Order of two Bloch levels at k = (1, 0, 1/2) in a base-centred orthorhombic lattice with space group Ccce

A particle in the infinite continuum has H = −∇² + V, with

V = −0.3 C₁ + 0.5 C₂ + 0.2 C₃ + 0.5 C₄
C₁ = cos 2z
C₂ = cos x sin y sin z
C₃ = cos 2x
C₄ = sin x cos y sin 2z

The coordinates are the phases bᵢ·r of the conventional cell's reciprocal basis, so ∇² = ∂x² + 1.5∂y² + 0.5∂z², with energies in units of ħ²b₁²/2m. Reciprocal vectors G = (h, j, l) have integer entries with h + j even, and |G|² = h² + 1.5j² + 0.5l².

At Bloch vector k = (1, 0, 1/2), sector A is even under (x, y, z) → (−x, y, −z + π), and odd under (x + π, −y, −z + π). Sector B is even under (−x + π, −y, z), and odd under (x + π, y, −z). Bound their lowest levels, E_A and E_B, and Δ = E_B − E_A.

Bounds are rounded outwards (lower ones down, upper ones up). Percentages and bounds on Δ come from the printed numbers.

Term by term V ≥ −(0.3×1 + 0.5×1 + 0.2×1 + 0.5×1) = −1.5, and subdividing the cell proves V ≥ v = −0.784.

Sector A has symmetrized waves of kinetic energy 1.125, 1.625, 2.125, …, of which 19 are needed.

function | kinetic energy t | mean square
f₁ = cos x cos(z/2) + cos x sin(z/2) | 1.125 | 1/2
f₂ = sin y cos(z/2) + sin y sin(z/2) | 1.625 | 1/2
f₃ = cos x cos(3z/2) − cos x sin(3z/2) | 2.125 | 1/2
f₄ = sin y cos(3z/2) − sin y sin(3z/2) | 2.625 | 1/2
f₅ = cos x cos(5z/2) + cos x sin(5z/2) | 4.125 | 1/2
f₆ = sin y cos(5z/2) + sin y sin(5z/2) | 4.625 | 1/2
f₇ = sin(2x + y) sin(z/2) − sin(2x − y) cos(z/2) | 5.625 | 1/2
f₈ = sin(2x + y) cos(z/2) − sin(2x − y) sin(z/2) | 5.625 | 1/2
f₉ = sin(2x + y) sin(3z/2) + sin(2x − y) cos(3z/2) | 6.625 | 1/2
f₁₀ = sin(2x + y) cos(3z/2) + sin(2x − y) sin(3z/2) | 6.625 | 1/2
f₁₁ = cos(x + 2y) cos(z/2) + cos(x − 2y) sin(z/2) | 7.125 | 1/2
f₁₂ = cos(x + 2y) sin(z/2) + cos(x − 2y) cos(z/2) | 7.125 | 1/2
f₁₃ = cos(x + 2y) cos(3z/2) − cos(x − 2y) sin(3z/2) | 8.125 | 1/2
f₁₄ = cos(x + 2y) sin(3z/2) − cos(x − 2y) cos(3z/2) | 8.125 | 1/2
f₁₅ = sin(2x + y) sin(5z/2) − sin(2x − y) cos(5z/2) | 8.625 | 1/2
f₁₆ = sin(2x + y) cos(5z/2) − sin(2x − y) sin(5z/2) | 8.625 | 1/2
f₁₇ = cos 3x cos(z/2) + cos 3x sin(z/2) | 9.125 | 1/2
f₁₈ = cos(x + 2y) cos(5z/2) + cos(x − 2y) sin(5z/2) | 10.125 | 1/2
f₁₉ = cos(x + 2y) sin(5z/2) + cos(x − 2y) cos(5z/2) | 10.125 | 1/2

C₁f₁ = (1/2) f₃ + (1/2) f₅
C₂f₁ = (1/4) f₂ − (1/4) f₄ + (1/8) f₇ + (1/8) f₈ + (1/8) f₉ − (1/8) f₁₀
C₃f₁ = (1/2) f₁ + (1/2) f₁₇
C₄f₁ = (1/8) f₉ + (1/8) f₁₀ + (1/8) f₁₅ − (1/8) f₁₆
Vf₁ = 0.1 f₁ + 0.125 f₂ − 0.15 f₃ − 0.125 f₄ − 0.15 f₅ + 0.0625 f₇ + 0.0625 f₈ + 0.125 f₉ + 0.0625 f₁₅ − 0.0625 f₁₆ + 0.1 f₁₇
C₁f₂ = (1/2) f₄ + (1/2) f₆
C₂f₂ = (1/4) f₁ − (1/4) f₃ − (1/8) f₁₁ − (1/8) f₁₂ + (1/8) f₁₃ − (1/8) f₁₄
C₃f₂ = (1/2) f₇ + (1/2) f₈
C₄f₂ = −(1/8) f₁₃ − (1/8) f₁₄ + (1/8) f₁₈ − (1/8) f₁₉
Vf₂ = 0.125 f₁ − 0.125 f₃ − 0.15 f₄ − 0.15 f₆ + 0.1 f₇ + 0.1 f₈ − 0.0625 f₁₁ − 0.0625 f₁₂ − 0.125 f₁₄ + 0.0625 f₁₈ − 0.0625 f₁₉

So f₁ has energy θ = 1.125 + 0.1 = 1.225, and squared couplings (after normalization) w₂ = 0.125² = 0.015625, w₃ = 0.15² = 0.0225, w₄ = 0.125² = 0.015625, w₅ = 0.15² = 0.0225, w₇ = 0.0625² = 1/256, w₈ = 0.0625² = 1/256, w₉ = 0.125² = 0.015625, w₁₅ = 0.0625² = 1/256, w₁₆ = 0.0625² = 1/256 and w₁₇ = 0.1² = 0.01. Orthogonal to f₁ and f₂, H ≥ t + v ≥ 2.125 − 0.784 = 1.341. So E = 1.093 is a lower bound if the Schur complement of H − E on f₁ and f₂ is nonnegative. Each other function lowers that by at most the product of its couplings over t + v − E, which leaves 1/2 × [[a, b], [b, c]], with
a = 0.132 − 0.0225/0.248 − 0.015625/0.748 − 0.0225/2.248 − 0.0078125/3.748 − 0.015625/4.748 − 0.0078125/6.748 − 0.01/7.248 ≥ 0.0024
c = 0.532 − 0.015625/0.248 − 0.0225/0.748 − 0.0225/2.748 − 0.02/3.748 − 0.0078125/5.248 − 0.015625/6.248 − 0.0078125/8.248 ≥ 0.4204
|b| = |0.125 − 0.01875/0.248 − 0.01875/0.748 − 0.0125/3.748| ≤ 0.021
As a > 0 and ac ≥ b², E_A ≥ 1.093. From above, f₁ + u f₂ has energy (1.225 + 0.25 u + 1.625 u²)/(1 + u²), and u = −0.29 gives E_A ≤ 1.190.

Sector B starts at t = 1.125, 1.625, 2.125, …, of which 18 are needed.

function | t | mean square
g₁ = sin x cos(z/2) | 1.125 | 1/4
g₂ = cos y sin(z/2) | 1.625 | 1/4
g₃ = sin x cos(3z/2) | 2.125 | 1/4
g₄ = cos y sin(3z/2) | 2.625 | 1/4
g₅ = sin x cos(5z/2) | 4.125 | 1/4
g₆ = cos y sin(5z/2) | 4.625 | 1/4
g₇ = cos(2x + y) sin(z/2) | 5.625 | 1/4
g₈ = cos(2x − y) sin(z/2) | 5.625 | 1/4
g₉ = cos(2x + y) sin(3z/2) | 6.625 | 1/4
g₁₀ = cos(2x − y) sin(3z/2) | 6.625 | 1/4
g₁₁ = sin x cos(7z/2) | 7.125 | 1/4
g₁₂ = cos y sin(7z/2) | 7.625 | 1/4
g₁₃ = cos(2x + y) sin(5z/2) | 8.625 | 1/4
g₁₄ = cos(2x − y) sin(5z/2) | 8.625 | 1/4
g₁₅ = sin 3x cos(z/2) | 9.125 | 1/4
g₁₆ = sin 3x cos(3z/2) | 10.125 | 1/4
g₁₇ = cos(2x + y) sin(7z/2) | 11.625 | 1/4
g₁₈ = cos(2x − y) sin(7z/2) | 11.625 | 1/4

C₁g₁ = (1/2) g₃ + (1/2) g₅
C₂g₁ = −(1/8) g₇ + (1/8) g₈ − (1/8) g₉ + (1/8) g₁₀
C₃g₁ = −(1/2) g₁ + (1/2) g₁₅
C₄g₁ = (1/4) g₄ + (1/4) g₆ − (1/8) g₉ − (1/8) g₁₀ − (1/8) g₁₃ − (1/8) g₁₄
Vg₁ = −0.1 g₁ − 0.15 g₃ + 0.125 g₄ − 0.15 g₅ + 0.125 g₆ − 0.0625 g₇ + 0.0625 g₈ − 0.125 g₉ − 0.0625 g₁₃ − 0.0625 g₁₄ + 0.1 g₁₅
C₁g₃ = (1/2) g₁ + (1/2) g₁₁
C₂g₃ = (1/8) g₇ − (1/8) g₈ − (1/8) g₁₃ + (1/8) g₁₄
C₃g₃ = −(1/2) g₃ + (1/2) g₁₆
C₄g₃ = (1/4) g₂ − (1/8) g₇ − (1/8) g₈ + (1/4) g₁₂ − (1/8) g₁₇ − (1/8) g₁₈
Vg₃ = −0.15 g₁ + 0.125 g₂ − 0.1 g₃ − 0.125 g₈ − 0.15 g₁₁ + 0.125 g₁₂ − 0.0625 g₁₃ + 0.0625 g₁₄ + 0.1 g₁₆ − 0.0625 g₁₇ − 0.0625 g₁₈

Here θ = 1.125 − 0.1 = 1.025, and w₃ = 0.15² = 0.0225, w₄ = 0.125² = 0.015625, w₅ = 0.15² = 0.0225, w₆ = 0.125² = 0.015625, w₇ = 0.0625² = 1/256, w₈ = 0.0625² = 1/256, w₉ = 0.125² = 0.015625, w₁₃ = 0.0625² = 1/256, w₁₄ = 0.0625² = 1/256 and w₁₅ = 0.1² = 0.01. Keeping g₁ and g₃, with E = 0.826 below 1.625 − 0.784:
a = 0.199 − 0.015625/1.015 − 0.0225/2.515 − 0.015625/3.015 − 0.0078125/4.015 − 0.015625/5.015 − 0.0078125/7.015 − 0.01/7.515 ≥ 0.1619
c = 1.199 − 0.015625/0.015 − 0.015625/4.015 − 0.0225/5.515 − 0.015625/6.015 − 0.0078125/7.015 − 0.01/8.515 − 0.0078125/10.015 ≥ 0.1436
|b| = |−0.15 + 0.0078125/4.015| ≤ 0.1481
As a > 0 and ac ≥ b², E_B ≥ 0.826. From above, g₁ + u g₃ has energy (1.025 − 0.3 u + 2.025 u²)/(1 + u²), and u = 0.15 gives E_B ≤ 1.003.

So far −0.364 ≤ Δ ≤ −0.09, which already puts B lower. Now let P project on a sector's n functions of least kinetic energy, listed above or not. Ritz's upper bound ignores the rest. Schur's lower bound keeps the couplings to them, but lowers V to −0.784 among them. Aronszajn's lowers W = V + 0.784 ≥ 0 to WP(PWP)⁻¹PW, and also bounds the second level, which Temple's inequality needs.

sector | n | Ritz (upper) | Schur | Aronszajn | Temple | (upper − best lower)/splitting | time
A | 1 | 1.23 | 0.79 | 0.81 | no bound | 228% | 5 ms
A | 3 | 1.178 | 1.148 | 1.150 | 0.990 | 15% | 6 ms
A | 8 | 1.1646 | 1.1591 | 1.1591 | 1.0883 | 3.0% | 15 ms
A | 18 | 1.1611 | 1.1596 | 1.1596 | 1.1364 | 0.81% | 5 ms
A | 41 | 1.1597381 | 1.1597360 | 1.1597361 | 1.1596579 | 0.0011% | 9 ms
B | 1 | 1.03 | 0.84 | 0.84 | no bound | 103% | 4 ms
B | 3 | 1.003 | 0.963 | 0.966 | 0.822 | 20% | 4 ms
B | 8 | 0.9810 | 0.9748 | 0.9749 | 0.9173 | 3.3% | 5 ms
B | 18 | 0.9769 | 0.9754 | 0.9754 | 0.9582 | 0.81% | 6 ms
B | 41 | 0.9755458 | 0.9755425 | 0.9755426 | 0.9754530 | 0.0017% | 9 ms

Hence −0.1841955 ≤ Δ ≤ −0.1841903, and B is lower. Among all the levels at this k (uncertified), E_A is shared by bands 3 and 4 and E_B is shared by bands 1 and 2.

First-order perturbation theory gives Δ = −0.2. Second order gives 1.225 − 0.015625/0.5 − 0.0225/1 − 0.015625/1.5 − 0.0225/3 − 0.0078125/4.5 − 0.015625/5.5 − 0.0078125/7.5 − 0.01/8 ≈ 1.1465 for A, which is provably too low, by about 7.2% of |Δ|. For B it gives 1.025 − 0.0225/1 − 0.015625/1.5 − 0.0225/3 − 0.015625/3.5 − 0.0078125/4.5 − 0.015625/5.5 − 0.0078125/7.5 − 0.01/8 ≈ 0.9733, which is provably too low, by about 1.2% of |Δ|.

Against E_B ≈ 0.975543 (from a more precise calculation), at n = 8 the Ritz value, 0.980963, is 0.005420 too high and the Schur bound, 0.974857, is 0.000686 too low. The omitted part of the state has mean kinetic energy 7.5 and mean potential −0.07 (uncertified), where the bound assumes −0.784. Giving every omitted function the least of their kinetic energies, 6.625, makes the Schur bound 0.973570, which multiplies its error by 2.9. Using the floor −1.5 instead makes the Schur bound 0.973970, which multiplies its error by 2.3.